Spin conditions in density-matrix bounds: the vinylidene radical anion (H₂CC⁻) with C1–C2 at 1.6 Å, (7e, 6o)

The model geometry is planar C2v, with these bond lengths in Å: C1–C2 1.34; C1–H1, C1–H2 1.12. Angle: H1–C1–H2 111°. From there C1–C2 is set to 1.6 Å, the pieces moving rigidly. H is the Coulomb Hamiltonian of 7 electrons in the 6 natural orbitals of a ²B₂ CASSCF/cc-pVDZ solution, with 4 inner orbitals (3 a₁, 1 b₂) kept full. This finite model is defined by its integrals in double precision, and its lower bounds say nothing about the continuum.

Orbitals (C2v labels; main atomic weights):
1 (a₁): on C2; C2 2s 85%, C2 2p 9%
2 (a₁): σ(C1–C2); C2 2p 47%, C1 2p 34%
3 (b₁): π(C1–C2); C1 2p 63%, C2 2p 35%
4 (b₂): C2 2p
5 (b₁): π*(C1–C2); C2 2p 62%, C1 2p 37%
6 (a₁): σ*(C1–C2); C2 2p 43%, C1 2p 22%, C1 2s 21%

The determinant Φ with occupations |222100⟩ and unpaired spins up lies at −76.6985 hartree. E is H's lowest doublet eigenvalue, in millihartree (mEh) from there, and −E will be called the correlation energy. How much does each way of imposing the spin tighten the lower bound, and can the bounds order the doublet and the quartet of this H?

Energy bounds are rounded outwards (lower ones down, upper ones up). The gaps and percentages that follow come from the printed numbers.

⟨H⟩ is linear in the one- and two-electron density matrices (the moments), so its minimum under conditions that every state obeys is a lower bound, here certified in interval arithmetic. The minimizing moments are called the optimum. With annihilators a, occupations n = a†a and their total N, ⟨B†B⟩ ≥ 0 for any linear combination B of monomials aa (D), a†a† (Q) or a†a (G). For aaa (T1) or a†aa (T2), the three-electron terms cancel in ⟨B†B + BB†⟩ ≥ 0. T2′ is ⟨B†B + CC†⟩ ≥ 0, where C is of type a†aa and B adds single annihilators to it.

Full CI (49 ²B₂ functions) gives a state Ψ with the leading weights |222100⟩ 0.912, |220120⟩ 0.040, |211111⟩ 0.017, |221110⟩ 0.014, |202102⟩ 0.0071, |022120⟩ 0.0030 and occupations 1.990, 1.964, 1.885, 1.000, 0.122, 0.039. Ψ proves E ≤ −76.782 and is numerically exact, so a lower bound's gap to that is its own slack. The lowest quartet (⁴B₂, led by |221110⟩ 0.972, |201112⟩ 0.0095) is at most 50.712 and the lowest sextet (⁶B₂, led by |211111⟩ 0.668, |121111⟩ 0.332) is at most 456.8.

With only ⟨X(N − 7)⟩ = 0, for X = 1 or a†a, every spin is admitted. ⟨X(S_z − 1/2)⟩ = 0 admits every S ≥ 1/2. ⟨S²⟩ = 3/4 can also be put on spin-averaged moments. One can also fix ⟨S²⟩ together with any S_z of the doublet. In the top component, S_z = 1/2, which is Ψ's and has 4 ↑ and 3 ↓ electrons, ⟨S₋S₊⟩ = 3/4 − 1/2×3/2 = 0, so ⟨XS₊⟩ = 0 as well.

Lower bounds on E, with gaps over the correlation energy:
imposed | moments | DQG | DQG+T1 | DQG+T1+T2′ | seconds | ⟨S²⟩ at DQG
no spin | 135 | −89.95 (17%) | −82.31 (7.2%) | −77.471 (0.90%) | 0.07/0.1/0.5 | 0.75
S², averaged | 135 | −89.95 (17%) | −81.78 (6.5%) | −77.450 (0.87%) | 0.06/0.1/0.4 | 0.75
S_z = 1/2 alone | 314 | −83.28 (8.5%) | −79.46 (3.5%) | −77.106 (0.42%) | 0.2/0.3/1.3 | 0.76
S², S_z = 1/2, S₊ | 314 | −82.88 (7.9%) | −79.39 (3.4%) | −77.065 (0.37%) | 0.2/0.3/1.5 | 0.75

The top component closes 54% of the averaged DQG gap.

With S_z = 1/2 alone, the DQG optimum breaks ⟨XS₊⟩ = 0 for X = a†₄↓a₄↑.
term of XS₊ | Ψ | that optimum
a†₁↑a†₄↓a₄↑a₁↓ | −0.001 | −0.001
a†₂↑a†₄↓a₄↑a₂↓ | −0.001 | 0.000
a†₃↑a†₄↓a₄↑a₃↓ | −0.005 | −0.005
n₄↓ − n₄↑n₄↓ | 0.012 | 0.017
a†₄↓a†₅↑a₅↓a₄↑ | −0.004 | −0.003
a†₄↓a†₆↑a₆↓a₄↑ | −0.001 | −0.002
sum | 0.000 | 0.006

Even in the top component, the DQG optimum violates T1, for example on orbitals 1 [on C2], 3 [π(C1–C2)] and 5 [π*(C1–C2)]. Take B₁ = a₃↓a₁↓a₁↑ and B₂ = a₅↓a₅↑a₃↓ (braces are anticommutators).
rounded mean of | Ψ | DQG
{B₁†, B₁} = n₁↑n₁↓n₃↓ + (1−n₁↑)(1−n₁↓)(1−n₃↓) = 1 − n₁↑ − n₁↓ − n₃↓ + n₁↑n₁↓ + n₁↑n₃↓ + n₁↓n₃↓ | 0.932 | 0.928
{B₂†, B₂} = n₃↓n₅↑n₅↓ + (1−n₃↓)(1−n₅↑)(1−n₅↓) | 0.004 | 0.001
{B₁†, B₂} = [n₃↓ + (1−n₃↓)]a†₁↑a†₁↓a₅↓a₅↑ = a†₁↑a†₁↓a₅↓a₅↑ | −0.053 | −0.069
In the last column the cross term's size exceeds the Cauchy–Schwarz limit √(0.928×0.001) = 0.030. For B = B₁ + 9B₂, ⟨B†B + BB†⟩ = 0.928 + 81×0.001 − 18×0.069 = −0.233, against 0.302 in Ψ. Alone, this 2×2 block gives E ≥ −82.76, closing 2.0% of the gap.

There too, the DQG optimum violates T2, for example on orbitals 1 [on C2], 4 [C2 2p] and 5 [π*(C1–C2)]. Take B₁ = a†₁↑a₅↓a₄↓ and B₂ = a†₅↑a₄↓a₁↓.
rounded mean of | Ψ | DQG
{B₁†, B₁} = (1−n₁↑)n₄↓n₅↓ + n₁↑(1−n₄↓)(1−n₅↓) = n₁↑ − n₁↑n₄↓ − n₁↑n₅↓ + n₄↓n₅↓ | 0.9320 | 0.9298
{B₂†, B₂} = n₁↓n₄↓(1−n₅↑) + (1−n₁↓)(1−n₄↓)n₅↑ | 0.0042 | 0.0015
{B₁†, B₂} = [n₄↓ + (1−n₄↓)]a†₅↑a†₅↓a₁↓a₁↑ = a†₅↑a†₅↓a₁↓a₁↑ | −0.0529 | −0.0691
In the last column the cross term's size exceeds the Cauchy–Schwarz limit √(0.9298×0.0015) = 0.0373. For B = B₁ + 9B₂, ⟨B†B + BB†⟩ = 0.9298 + 81×0.0015 − 18×0.0691 = −0.1925, against 0.3200 in Ψ. Alone, this 2×2 block gives E ≥ −82.79, closing 1.5% of the gap.

With averaged moments, the DQG optimum violates T1, for example on orbitals 1 [on C2], 3 [π(C1–C2)] and 5 [π*(C1–C2)]. Take B₁ = a₃↑a₁↓a₁↑ and B₂ = a₅↓a₅↑a₃↑.
rounded mean of | averaged Ψ | DQG
{B₁†, B₁} = n₁↑n₁↓n₃↑ + (1−n₁↑)(1−n₁↓)(1−n₃↑) = 1 − n₁↑ − n₁↓ − n₃↑ + n₁↑n₁↓ + n₁↑n₃↑ + n₁↓n₃↑ | 0.936 | 0.929
{B₂†, B₂} = n₃↑n₅↑n₅↓ + (1−n₃↑)(1−n₅↑)(1−n₅↓) | 0.004 | −0.002
{B₁†, B₂} = [n₃↑ + (1−n₃↑)]a†₁↑a†₁↓a₅↓a₅↑ = a†₁↑a†₁↓a₅↓a₅↑ | −0.053 | −0.081
The last column's −0.002 for B₂ is already impossible, and the cross term makes it worse. For B = B₁ + 7B₂, ⟨B†B + BB†⟩ = 0.929 − 49×0.002 − 14×0.081 = −0.303, against 0.390 in the averaged Ψ.

The quartet is bounded with averaged moments and ⟨S²⟩ = 15/4. With the top component's bounds and the two trial energies, that encloses its height above the doublet.
conditions | quartet ≥ | at least | at most
DQG | 38.87 | 38.87 − (−76.782) = 115.652 | 50.712 − (−82.88) = 133.592
DQG+T1 | 47.21 | 47.21 − (−76.782) = 123.992 | 50.712 − (−79.39) = 130.102
DQG+T1+T2′ | 49.670 | 49.670 − (−76.782) = 126.452 | 50.712 − (−77.065) = 127.777
DQG proves that the doublet is the lower of the two in these orbitals, and the last rung pins the splitting to a width of 1.325, or 1.0% of the trial energies' difference.